Casimir inequalities for a spin-½ Heisenberg strip with five sites, one triangle and one pendant spin per cell

Each cell n ∈ ℤ has spins aₙ, bₙ, cₙ, dₙ and fₙ of length ½ (ħ = 1), and

H = Σₙ [aₙ·bₙ + bₙ·cₙ + aₙ·cₙ + bₙ·dₙ + cₙ·fₙ + fₙ·aₙ₊₁].

Bound the ground-state energy per cell, e, in exact rationals by adding angular momenta.

Bounds and percentage ranges are rounded outwards (lower ends down, upper ends up). The gap and percentages come from the printed bounds.

Averaged over n, let x = ⟨aₙ·bₙ + bₙ·cₙ⟩/2, y = ⟨aₙ·cₙ⟩, z = ⟨bₙ·dₙ⟩ and u = ⟨cₙ·fₙ + fₙ·aₙ₊₁⟩/2, so that e = 2x + y + z + 2u. A block here is two groups of spins, with one coupling inside each and one between them. The pairs in a group of total length A add up to [A(A + 1) − Σs(s + 1)]/2, and groups of lengths A ≥ B have a scalar product in [−B(A + 1), AB]. A block's lowest level, averaged over its images under the lattice's symmetries, is a linear inequality on the means, and a linear program combines these.

Single bonds give x ≥ −3/4, y ≥ −3/4, z ≥ −3/4 and u ≥ −3/4, so e ≥ −3/2 − 3/4 − 3/4 − 3/2 = −9/2 = −4.5.

Blocks of three spins:
- (a₁ + b₁ + c₁)² ≥ 3/4 (spin ½ or more) puts its three pairs' sum at or above (3/4 − 3×3/4)/2, so 2x + y ≥ −3/4 (the last optimum had −9/4).
- f₁·(c₁ + a₂) ≥ −½×(1 + 1), so u ≥ −1/2 (was −3/4).
Then e = (2x + y) + z + 2u ≥ −3/4 − 3/4 − 1 = −5/2 = −2.5. An optimal point is x = −1/8, y = −1/2, z = −3/4, u = −1/2. Such blocks of four, five or six gain nothing in x, y, z and u alone.

Bring in the uncoupled p = ⟨aₙ·dₙ + cₙ·dₙ⟩/2, which must cancel in the end:
- With a₁ + c₁ + d₁ of length ½ or 3/2, 3 b₁·(a₁ + c₁ + d₁) + a₁·c₁ + a₁·d₁ + c₁·d₁ is at least −9/4 − 3/4 = −3 or −15/4 + 3/4 = −3, so 6x + y + 3z + 2p ≥ −3.
- a₂·(f₁ + c₂) ≥ −½×(1 + 1), so y + u ≥ −1.
- With a₁ + c₁ of length 0 or 1, −2 d₁·(a₁ + c₁) + a₁·c₁ is at least 0 − 3/4 = −3/4 or −1 + 1/4 = −3/4, so y − 4p ≥ −3/4.
Then e = (1/3)(6x + y + 3z + 2p) + (1/2)(y + u) + (1/6)(y − 4p) + (3/2)u ≥ −1 − 1/2 − 1/8 − 3/4 = −19/8 = −2.375. An optimal point is x = −1/16, y = −1/2, z = −3/4, u = −1/2, p = 1/16.

All two-group blocks of up to six among seven consecutive spins (ordered a₁, b₁, c₁, d₁, f₁, a₂, …), with 20 unknowns, stay at −19/8. The uncoupled p was picked with hindsight, by trying subsets of the means in this program's certificate.

From above, take products of blocks in which two groups at full length are coupled to their least total spin. The projection theorem gives the moments, and a bond between blocks has their product. Periods of 1 and 2 cells were searched.
- Single spins, repeated every cell: point a₁, c₁, d₁ up and b₁, f₁ down. Then x = −1/4, y = 1/4, z = −1/4 and u = −1/4, so e ≤ −1.
- Pairs, repeated every two cells: couple a₁ with c₁ to a singlet, so that ⟨a₁·c₁⟩ = −3/4; likewise b₁ with d₁; likewise f₁ with a₂; likewise b₂ with d₂; likewise c₂ with f₂. Then x = 0, y = (−3/4 + 0)/2 = −3/8, z = −3/4 and u = (−2×3/4 + 2×0)/4 = −3/8, so e ≤ −15/8 = −1.875.
- Up to five spins: nothing lower was found.

Numerically, locally translation-invariant density matrices on 11 spins certify e ≥ −2.197 (1 s for the best cluster tried), and a matrix-product state of bond dimension 32 certifies e ≤ −2.166 (1 s). The gap between the rational bounds −19/8 and −15/8 is 0.500, about 23% of |e| ≈ 2.166. By the numerical bounds, the rational lower bound's own error is 35 to 42% of that gap.

The matrix-product state has x = −0.102, y = −0.358, z = −0.700, u = −0.453 and p = 0.077 (uncertified). Its excess over −19/8 is the sum of each inequality's slack times its multiplier:

inequality | slack | multiplier | product
6x + y + 3z + 2p ≥ −3 | 0.084 | 1/3 | 0.028
y + u ≥ −1 | 0.189 | 1/2 | 0.095
y − 4p ≥ −3/4 | 0.084 | 1/6 | 0.014
u ≥ −1/2 | 0.047 | 3/2 | 0.071

These products, from the rounded means, add up to 0.208.